Seven quantum particles joined as a network of 11 bonds: bounds from springs

Seven distinguishable particles of mass 1 move in the three-dimensional continuum at zero total momentum. They are bonded along 12, 14, 15, 23, 26, 34, 35, 45, 56, 57, 67, and H = Σpᵢ²/2mᵢ + Σ_bonds v(r), with ħ = 1. Bound the ground-state energy E for v = −1/r and v = r⁴.

Bounds are rounded outwards (lower ones down, upper ones up), and the constants in their formulas in the safe direction. Percentages come from the printed numbers.

If the kinetic energy is at least Σap², with each p conjugate to its bond, then E is at least the sum of the lowest levels e(a) of ap² + v. The naive split divides each particle's 1/2m equally among its bonds. Any springs kr²/2 on the bonds give a split that wastes nothing: if their ground state has ⟨r²⟩ = (3/2)D on a bond, then a = kD²/2 and p = Σₗ⟨rₗ·r⟩pₗ/⟨r²⟩ (optimized Hall–Post). In the tables D, a and e are rounded down in turn, and sums count each bond of a row. For k = 1 the normal modes' z = ω² solve (z − 3)(z⁵ − 19z⁴ + 137z³ − 465z² + 735z − 427) = 0, and are 1.42, 2.53, 3, 3.87, 4.85, 6.33, so Σω = ΣD ≈ 11.20.
bonds | naive a | D | a
12, 23 | 1/6 + 1/6 = 1/3 | 1.04924 | 0.55045
14, 34 | 1/6 + 1/6 = 1/3 | 1.02570 | 0.52603
15, 35 | 1/6 + 1/10 = 4/15 | 0.95681 | 0.45774
26 | 1/6 + 1/6 = 1/3 | 1.06899 | 0.57136
45 | 1/6 + 1/10 = 4/15 | 0.94573 | 0.44720
56 | 1/10 + 1/6 = 4/15 | 0.95998 | 0.46078
57 | 1/10 + 1/4 = 7/20 | 1.05974 | 0.56152
67 | 1/6 + 1/4 = 5/12 | 1.10177 | 0.60694

For v = −1/r, scaling gives e(a) = −0.25/a. The best springs obey k ∝ 1/D^(3/2), solved by iteration (0.06 s) and rounded.
bond | naive e | e at k = 1 | tuned k | D | a | e
12 (×2) | −0.7500 | −0.4542 | 0.75 | 1.1888 | 0.5299 | −0.4718
14 (×2) | −0.7500 | −0.4753 | 0.84 | 1.1015 | 0.5095 | −0.4907
15 (×2) | −0.9375 | −0.5462 | 0.96 | 1.0098 | 0.4894 | −0.5109
26 | −0.7500 | −0.4376 | 0.7 | 1.2448 | 0.5423 | −0.4610
45 | −0.9375 | −0.5591 | 1 | 0.9807 | 0.4808 | −0.5200
56 | −0.9375 | −0.5426 | 0.88 | 1.0704 | 0.5041 | −0.4960
57 | −0.7143 | −0.4453 | 0.69 | 1.2580 | 0.5459 | −0.4580
67 | −0.6000 | −0.4120 | 0.62 | 1.3472 | 0.5626 | −0.4444
Summing over bonds gives E ≥ −8.8143 (naive), −5.3480 (k = 1) and −5.3262 (tuned k). Parabolas α + 0.0982 kr²/2 that touch v lie above it, so envelope theory gives Σα + (3/2)Σω ≤ −7.1000 + 15.1055 × √0.0982, and E ≤ −2.3664. A Gaussian with variances sD has ⟨H⟩ ≤ 3.7764/s − 8.2627/√s, so E ≤ −4.5196 at s = 0.836. Write it as exp(−ρ²/4s). Any function of this hyperradius ρ sees at most −0.83920∇² − 33.570/ρ in 18 dimensions, the operator that reproduces those terms, so E ≤ −4.6466.
Thus −5.3262 ≤ E ≤ −4.6466. Relative to the best upper bound, the three splits fall short by 90%, 15% and 15%, and the envelope misses by 49%. Tuning the springs closes 3% of the gap left at k = 1.

For v = r⁴, scaling gives e(a) ≥ 3.79967 a^(2/3). The best springs obey k ∝ D, solved by iteration (0.06 s) and rounded.
bond | naive e | e at k = 1 | tuned k | D | a | e
12 (×2) | 1.826 | 2.55206 | 0.96 | 1.07525 | 0.55495 | 2.56595
14 (×2) | 1.826 | 2.47601 | 0.95 | 1.06000 | 0.53371 | 2.50005
15 (×2) | 1.574 | 2.25679 | 0.9 | 0.99860 | 0.44874 | 2.22711
26 | 1.826 | 2.61628 | 0.98 | 1.08946 | 0.58159 | 2.64742
45 | 1.574 | 2.22201 | 0.89 | 0.99035 | 0.43645 | 2.18626
56 | 1.574 | 2.26677 | 0.89 | 0.99657 | 0.44195 | 2.20459
57 | 1.887 | 2.58616 | 0.97 | 1.08056 | 0.56629 | 2.60078
67 | 2.119 | 2.72380 | 1 | 1.11341 | 0.61984 | 2.76226
Summing over bonds gives E ≥ 19.432 (naive), 26.98474 (k = 1) and 26.98753 (tuned k). Parabolas α + 3.55 kr²/2 that touch v lie below it, so envelope theory gives Σα + (3/2)Σω ≥ −7.683 + 16.310 × √3.55, and E ≥ 23.047. A Gaussian with variances sD has ⟨H⟩ ≤ 4.0776/s + 181.84 s², so E ≤ 27.328 at s = 0.224. Functions of its hyperradius see at most −0.90614∇² + 0.50512 ρ⁴ in 18 dimensions, so E ≤ 27.238.
Thus 26.98753 ≤ E ≤ 27.238. Relative to the best upper bound, the three splits fall short by 29%, 0.93% and 0.92%, and the envelope misses by 15%. Tuning the springs closes 1% of the gap left at k = 1.